⁷⁰Ni in the p3/2–f5/2–p1/2–g9/2 shell model with a Gaussian force, spin 2

⁷⁰Ni is modelled as 14 neutrons outside an inert ⁵⁶Ni core, in the finite basis of the orbits 1p3/2, 0f5/2, 1p1/2 and 0g9/2 at ε = 0, 0.8, 1.1 and 3.5 MeV. They interact only through the force v exp(−r₁₂²/(0.8 b)²), for oscillator orbitals of length b, with v = −40 MeV in spin singlets and 8 MeV in triplets. Bound E, the lowest of the 1,921 levels with spin I = 2 and either parity.

Bounds are rounded outwards (lower ones down, upper ones up). Gaps come from the printed numbers, and each set of other percentages is rounded to sum to 100%, counting any unlisted rest.

Some diagonal elements of the interaction V, in MeV:
f5/2–f5/2, J = 0, 2, 4: −1.25, −0.37, −0.13
f5/2–p1/2, J = 2, 3: −0.49, 0.06
f5/2–g9/2, J = 2…7: 0.28, 0.04, 0.09, −0.25, 0.06, −1.13
p1/2–p1/2, J = 0: −0.69
p1/2–g9/2, J = 4, 5: 0.08, −0.39
g9/2–g9/2, J = 0, 2, 4, 6, 8: −1.48, −0.50, −0.24, −0.14, −0.08
Between J = 0 pairs in p3/2, f5/2, p1/2, g9/2, V ≈ [−1.52, −0.61, −1.18, −0.73; −0.61, −1.25, −0.39, −1.53; −1.18, −0.39, −0.69, −0.55; −0.73, −1.53, −0.55, −1.48].

Average over all determinants of (p3/2)⁴ (f5/2)⁶ (p1/2)² (g9/2)². Pair counts times means of the unrounded V are 6·(−0.555) for p3/2–p3/2, 24·(−0.191) for p3/2–f5/2, 8·(−0.490) for p3/2–p1/2, 8·(−0.160) for p3/2–g9/2, 15·(−0.286) for f5/2–f5/2, 12·(−0.171) for f5/2–p1/2, 12·(−0.273) for f5/2–g9/2, 1·(−0.686) for p1/2–p1/2, 4·(−0.177) for p1/2–g9/2 and 1·(−0.206) for g9/2–g9/2. With Σε = 14, this centroid, taken without regard to spin, is −10.33.

H is the sum over 91 pairs of V + (ε₁ + ε₂)/13, whose lowest eigenvalues are at least −3.595 (J = 0⁺), −1.719 (J = 2⁺), −1.287 (J = 0⁺), −0.796 (J = 7⁻) and −0.692 (J = 4⁺). So E ≥ 91·(−3.595) ≥ −327.15. By Yang's bound one pair state holds at most 14·10/(2·22) = 35/11 pairs, so filling the multiplets gives E ≥ (35/11)·(−3.595) + (175/11)·(−1.719) + (35/11)·(−1.287) + (525/11)·(−0.796) + 21·(−0.692) ≥ −95.41.

Minimizing ⟨H⟩ over two-body density matrices that obey necessary conditions gives a lower bound. Coupled to good angular momentum, the matrix has 65 entries, with ⟨I²⟩ = 6 (which fixes the spin only on average). D, Q and G require ⟨O†O⟩ ≥ 0 for O = aa, a†a† and a†a, and T1 and T2 require ⟨O†O + OO†⟩ ≥ 0 for a†a†a† and a†a†a, in blocks labelled by the rank and parity of O. Where a row's optimum clearly violates a block not yet imposed, one is named.
conditions | blocks, largest size | E ≥ | gap | violated eigenvalue | time
D | 13, 6 | −234.59 | 5843% | G(1⁺): −16 | 20 ms
DQ | 26, 6 | −62.39 | 1335% | G(1⁺): −3.1 | 30 ms
DG | 29, 9 | −13.86 | 64% | Q(0⁺): −0.42 | 50 ms
DQG | 42, 9 | −13.12 | 45% | T2(3/2⁺): −0.029 | 50 ms
+T1 | 63, 16 | −13.11 | 45% | T2(5/2⁺): −0.028 | 0.1 s
+T2 | 88, 50 | −12.87 | 38% | – | 0.8 s
From above, diagonalization in the better parity sector (11,411 states, 1 s) gives −11.40. So −12.87 ≤ E ≤ −11.40 MeV, with the lower bound from the +T2 row, whose own certificate isn't printed. Gaps to that upper bound are shares of 3.82 MeV, the depth of V's lowest eigenvalue.

In the trial state, the DQG certificate's squares make up its gap of 1.72 MeV (G 92%, Q 8%, D under 1%). Of its 16 G blocks, these matter most. Listed, from unrounded values, are the lowest eigenvalue at the DQ optimum, the MeV lost if the block is dropped, its squares' value in the trial state, and the main transitions in its leading square.
block | eigenvalue | loss | value | transitions
(1⁺) | −3.15 | 1.4 | 0.07 | 29% f5/2→f5/2, 24% f5/2→p3/2, 20% p3/2→p3/2
(2⁻) | −1.78 | 0.71 | 0.10 | 93% g9/2→f5/2, 7% f5/2→g9/2
(3⁺) | −2.30 | 0.28 | 0.30 | 38% f5/2→f5/2, 25% f5/2→p1/2, 19% f5/2→p3/2
(4⁻) | −1.37 | 0.13 | 0.08 | 41% g9/2→p1/2, 33% g9/2→f5/2, 22% g9/2→p3/2
(3⁻) | −1.21 | 0.12 | 0.05 | 54% g9/2→f5/2, 42% g9/2→p3/2
(2⁺) | −2.68 | 0.049 | 0.02 | 32% f5/2→p3/2, 20% p1/2→p3/2, 18% f5/2→p1/2
(5⁻) | −1.37 | 0.032 | 0.03 | 49% g9/2→f5/2, 32% g9/2→p1/2, 14% g9/2→p3/2
(5⁺) | −0.94 | 0.0072 | 0.92 | 99% g9/2→g9/2

The orbits' occupations (uncertified), and the number of pairs in the fullest J = 0 state:
optimum | p3/2 | f5/2 | p1/2 | g9/2 | pairs
DQ | 2.47 | 3.31 | 0.95 | 7.28 | 17.64
DQG | 3.91 | 5.66 | 1.94 | 2.49 | 1.63
+T1 | 3.91 | 5.65 | 1.93 | 2.50 | 1.64
+T2 | 3.93 | 5.68 | 1.94 | 2.45 | 1.61
diagonalization | 3.96 | 5.81 | 1.96 | 2.26 | 1.08

The lowest level of each of these spins, with the same H, has these two lower bounds and upper bound:
I | DQG | +T2 | E ≤
0 | −13.18 | −12.91 | −12.87
2 | −13.12 | −12.87 | −11.40
4 | −12.97 | −12.62 | −11.08
6 | −12.70 | −12.19 | −10.97
8 | −12.25 | −11.54 | −10.91
10 | −11.62 | −10.66 | −8.31
These figures can't order I = 2 against I = 0. Above the I = 0 level, I = 4 lies at 0.25 to 1.83, I = 6 lies at 0.68 to 1.94 and I = 8 lies at 1.33 to 2.00 MeV, and I = 10 lies above it too. A mixture of the I = 0 and 8 trial states has the same ⟨I²⟩ as I = 2 and an energy of at most −12.70, so no further positivity condition could lift that spin's bound above that energy.